Hydrogen in a spherical cavity with a metal wall: local-energy bounds

In atomic units, H = −½∇² − 1/r + 1/12 − 6/(144 − r²) acts in the 3D continuum region r < 12, with ψ = 0 at r = 12. The last two terms are the potentials of the charge that the nucleus and the electron induce on the grounded wall. Bound E, the second level with ℓ = 2, from both sides. Levels are counted within that sector.

Bounds are rounded outwards (lower ones down, upper ones up). Gaps come from the printed numbers.

Put r = 12x and write the radial function as r² f(x). On 0 < x < 1,
  Hf = [−(x − x³)f″ − (6 − 6x²)f′ − (24 − 12x − 24x² + 24x³)f]/(288x − 288x³).
The boundary condition is f(1) = 0. Any such f with one simple node and a bounded local energy e = Hf/f is the second eigenfunction of H − e, with eigenvalue 0, so E lies between the extremes of e. The node is put at x = 5/8. For e to stay finite, f needs f′(0) = −4f(0) (the cusp), f″(1) = 0 and f″(5/8) = −(48/5)f′(5/8).

Degree 5 allows:
  f = (1 − x)(5 − 8x)(1250 − 1750x + 719x² − 48x³) = 6250 − 25000x + 36345x² − 23587x³ + 6376x⁴ − 384x⁵,
  f′ = −25000 + 72690x − 70761x² + 25504x³ − 1920x⁴,
  f″ = 72690 − 141522x + 76512x² − 7680x³,
  (288x − 288x³)·Hf = 166170x − 606192x² + 531522x³ + 489324x⁴ − 1123104x⁵ + 695304x⁶ − 162240x⁷ + 9216x⁸,
  e = (5539 − 266x − 6504x² + 2876x³ − 192x⁴)/(60000 − 24000x − 49488x² + 32208x³ − 2304x⁴).
Expand both polynomials in x^j(1 − x)^(4 − j):
j | numerator | denominator | ratio
0 | 5539 | 60000 | 0.0923
1 | 21890 | 216000 | 0.1013
2 | 25932 | 238512 | 0.1087
3 | 11226 | 101232 | 0.1109
4 | 1453 | 16416 | 0.0885
The denominators are positive, so f has no other zero and e is a weighted mean of the ratios. Rows 4 and 3 prove 0.0885 ≤ E ≤ 0.1109. Subdivision sharpens that to 0.0885 ≤ E ≤ 0.1057, with e least at x = 1.

Degree 8 does better:
  f = (1 − x)(5 − 8x)(2125 − 2975x + 783x² + 1056x³ − 1046x⁴ + 413x⁵ − 68x⁶) = 10625 − 42500x + 59590x² − 28699x³ − 12694x⁴ + 24111x⁵ − 14077x⁶ + 4188x⁷ − 544x⁸,
  f′ = −42500 + 119180x − 86097x² − 50776x³ + 120555x⁴ − 84462x⁵ + 29316x⁶ − 4352x⁷,
  f″ = 119180 − 172194x − 152328x² + 482220x³ − 422310x⁴ + 175896x⁵ − 30464x⁶,
  (288x − 288x³)·Hf = 313240x − 1251384x² + 1420100x³ + 516102x⁴ − 2377830x⁵ + 1865058x⁶ − 258622x⁷ − 501408x⁸ + 375256x⁹ − 113568x¹⁰ + 13056x¹¹,
  e = (31324 − 12372x − 34090x² + 30967x³ − 2919x⁴ − 8608x⁵ + 4956x⁶ − 816x⁷)/(306000 − 122400x − 315648x² + 264816x³ + 1440x⁴ − 91152x⁵ + 49680x⁶ − 9792x⁷).
Expand both polynomials in x^j(1 − x)^(7 − j):
j | numerator | denominator | ratio
0 | 31324 | 306000 | 0.102366
1 | 206896 | 2019600 | 0.102444
2 | 549482 | 5375952 | 0.102211
3 | 771277 | 7560576 | 0.102013
4 | 628949 | 6166224 | 0.101999
5 | 299761 | 2935584 | 0.102113
6 | 77437 | 760320 | 0.101848
7 | 8442 | 82944 | 0.101780
Rows 7 and 1, rounded outwards, prove 0.101779 ≤ E ≤ 0.102445.

The next level in the sector is Δ ≈ 0.213 higher. Polynomials that share a numerical solution's node, near x = 0.6252, are fitted to flatten e about its energy. Checked exactly, they give:
degree | lower | upper | gap/Δ | seconds
7 | 0.10180 | 0.10227 | 0.0022 | 0.01
9 | 0.1020789 | 0.1020856 | 3.1e-5 | 0.02
11 | 0.10208212 | 0.10208229 | 8.0e-7 | 0.03

At E ≈ 0.1021 the eigenfunction's series begins 1 − 4x + 5.61x² − 2.71x³ − 1.24x⁴ + 2.50x⁵, and f/10625 begins 1 − 4x + 5.61x² − 2.70x³ − 1.19x⁴ + 2.27x⁵. The printed f of degree 8 has ⟨r⟩ ≈ 6.663, against 6.662 for the eigenfunction (both uncertified). Its bounds are 0.0031 Δ apart, while its mean energy is only 1.0e-8 Δ below E (from unrounded values). With the node held at 5/8, the fit of degree 11 gives only 0.10189 ≤ E ≤ 0.10221, a gap of 0.0015 Δ.

Local-energy bounds on the lowest level at four values of ℓ:
ℓ | lower | upper
0 | −0.45926 | −0.45925
1 | −0.09631 | −0.09630
2 | −0.02781 | −0.02780
3 | 0.02698 | 0.02699
So E lies above the lowest levels of ℓ = 0, 1, 2 and 3.